The lowest band of a two-dimensional electron in a stepped magnetic field

H = −∂²/∂x² + (−i∂/∂y − A(x))² + V(x) acts in the continuum plane. The field B = A′ is 1 for x < 0, 2 for 0 < x < 1, 0 for 1 < x < 2.5 and 1 for x > 2.5, and A(0) = 0. V is 0.5 for 0 < x < 1 and 0.5 for 1 < x < 2.5, and otherwise 0. Enclose E, the bottom of the spectrum.

Bounds are rounded outwards (lower ones down, upper ones up), and the least values of G and the parabolas' minima are rounded down. Gaps come from the printed numbers.

Here A = x, 2x, 2 and x − 0.5 in turn. For ψ = e^(iky)f(x), the potential for f is (A − k)² + V, with lowest level E(k). The commutator of the two velocities gives H ≥ B + V ≥ 0.5. Keeping some kinetic energy, H ≥ −0.2775∂²/∂x² + 0.85B + V, a potential with steps 0.85, 2.2, 0.5 and 0.85 whose spectrum starts above 0.794.

From above, take f = 5x − x² on 0 < x < 5, and 0 elsewhere.
x | ∫f² | ∫f′² | ∫Af² | ∫A²f²
0 to 1 | 181/30 | 49/3 | 53/6 | 292/21
1 to 2.5 | 921/20 | 9/2 | 921/10 | 921/5
2.5 to 5 | 625/12 | 125/6 | 55625/384 | 280625/672
The best k is ⟨A⟩ ≈ 2.359585, with energy 0.4000 + 5.9107 − 5.5676 + 0.2500 (the last from V), so E ≤ 0.994.

At k = 2.3, for any continuous F, expanding ∫(f′ + Ff)² ≥ 0 bounds E(k) by the least of G = F′ − F² + (A − 2.3)² + V.
x | F | G | least
below 0 | −2.3 + x | 1 | 1.000
0 to 0.25 | −2.3 + 1.16x | 1.66 − 3.864x + 2.6544x² | 0.859
0.25 to 0.5 | −2.36 + 1.4x | 1.6204 − 2.592x + 2.04x² | 0.834
0.5 to 0.75 | −2.38 + 1.44x | 1.5656 − 2.3456x + 1.9264x² | 0.851
0.75 to 1 | −2.32 + 1.36x | 1.7676 − 2.8896x + 2.1504x² | 0.810
1 to 1.25 | −2.12 + 1.16x | −2.7444 + 4.9184x − 1.3456x² | 0.828
1.25 to 1.5 | −1.52 + 0.68x | −1.0404 + 2.0672x − 0.4624x² | 0.821
1.5 to 1.75 | −1.22 + 0.48x | −0.4184 + 1.1712x − 0.2304x² | 0.820
1.75 to 2 | −1.08 + 0.4x | −0.1764 + 0.864x − 0.16x² | 0.845
2 to 2.25 | −0.92 + 0.32x | 0.0636 + 0.5888x − 0.1024x² | 0.831
2.25 to 2.5 | −0.83 + 0.28x | 0.1811 + 0.4648x − 0.0784x² | 0.830
2.5 to 2.75 | −2.23 + 0.84x | 3.7071 − 1.8536x + 0.2944x² | 0.836
2.75 to 3 | −2.34 + 0.88x | 3.2444 − 1.4816x + 0.2256x² | 0.830
3 to 3.25 | −2.34 + 0.88x | 3.2444 − 1.4816x + 0.2256x² | 0.812
3.25 to 3.5 | −2.34 + 0.88x | 3.2444 − 1.4816x + 0.2256x² | 0.811
3.5 to 3.75 | −2.34 + 0.88x | 3.2444 − 1.4816x + 0.2256x² | 0.822
3.75 to 4 | −2.19 + 0.84x | 3.8839 − 1.9208x + 0.2944x² | 0.820
above 4 | −2.83 + x | 0.8311 + 0.06x | 1.071
So E(2.3) ≥ 0.810, against an uncertified estimate of 0.874.

Outside −2.5 ≤ k ≤ 4.5, |A − k| ≥ 2.5 for 0 ≤ x ≤ 2.5. Any zero of A − k then has 2.5 magnetic lengths of uniform field on each side. Cut out with Neumann ends, that oscillator starts above 0.98|B|, and the potential is higher everywhere else, so E(k) ≥ 0.98. In between, E(k) − k² is a minimum of functions linear in k, so it's concave and lies above its chords. Fine step potentials bound E(k) at each node:
k | E(k) ≥ | parabola below E back to the last node (rounded) | its minimum
−2.5 | 1.000 | – | –
−2.1 | 1.001 | k² + 4.6025k + 6.2563 | 0.960 at −2.30
−1.7 | 1.009 | k² + 3.8200k + 4.6130 | 0.964 at −1.91
−0.8 | 1.127 | k² + 2.6311k + 2.5919 | 0.861 at −1.32
0 | 1.476 | k² + 1.2363k + 1.4760 | 1.093 at −0.62
1 | 1.646 | k² − 0.8300k + 1.4760 | 1.303 at 0.42
1.9 | 0.959 | k² − 3.6633k + 4.3093 | 0.954 at 1.83
2.1 | 0.896 | k² − 4.3150k + 5.5475 | 0.896 at 2.1
2.4 | 0.874 | k² − 4.5733k + 6.0900 | 0.861 at 2.29
2.5 | 0.881 | k² − 4.8300k + 6.7060 | 0.873 at 2.42
2.8 | 0.921 | k² − 5.1667k + 7.5477 | 0.874 at 2.58
3.2 | 0.971 | k² − 5.8750k + 9.5310 | 0.902 at 2.94
3.6 | 0.992 | k² − 6.7475k + 12.3230 | 0.940 at 3.37
4 | 0.998 | k² − 7.5850k + 15.3380 | 0.954 at 3.79
4.5 | 0.999 | k² − 8.4980k + 18.9900 | 0.935 at 4.25
The weakest stretch, 2.1 to 2.4, gives E ≥ 0.861.

Finite elements at k = 2.339 give E ≤ 0.873393. Adding nodes where the bound is weakest, with each E(k) bounded to five places:
nodes | weakest k | lower | gap/max abs(B) | seconds
2 | 1.00 | −12 | 6.4 | 0.9
4 | −0.84 | −1.8 | 1.3 | 1
7 | 2.10 | 0.43 | 0.22 | 2
11 | 3.16 | 0.795 | 0.039 | 4
16 | 2.29 | 0.861 | 0.0062 | 5
21 | 2.33 | 0.873304 | 4.5e-5 | 7
With 21 nodes, the parabolas stay above the unrounded upper bound outside [2.32, 2.36], so any minimizing k lies there.

At k = 2.339, ⟨x⟩ ≈ 2.54, ⟨(A − k)²⟩ ≈ 0.273 and E″ ≈ 0.71, and the regions hold 6.6e-4, 0.03644, 0.42685 and 0.53605 of the state (uncertified). The band dips at least 0.126 below the bulk Landau level 1.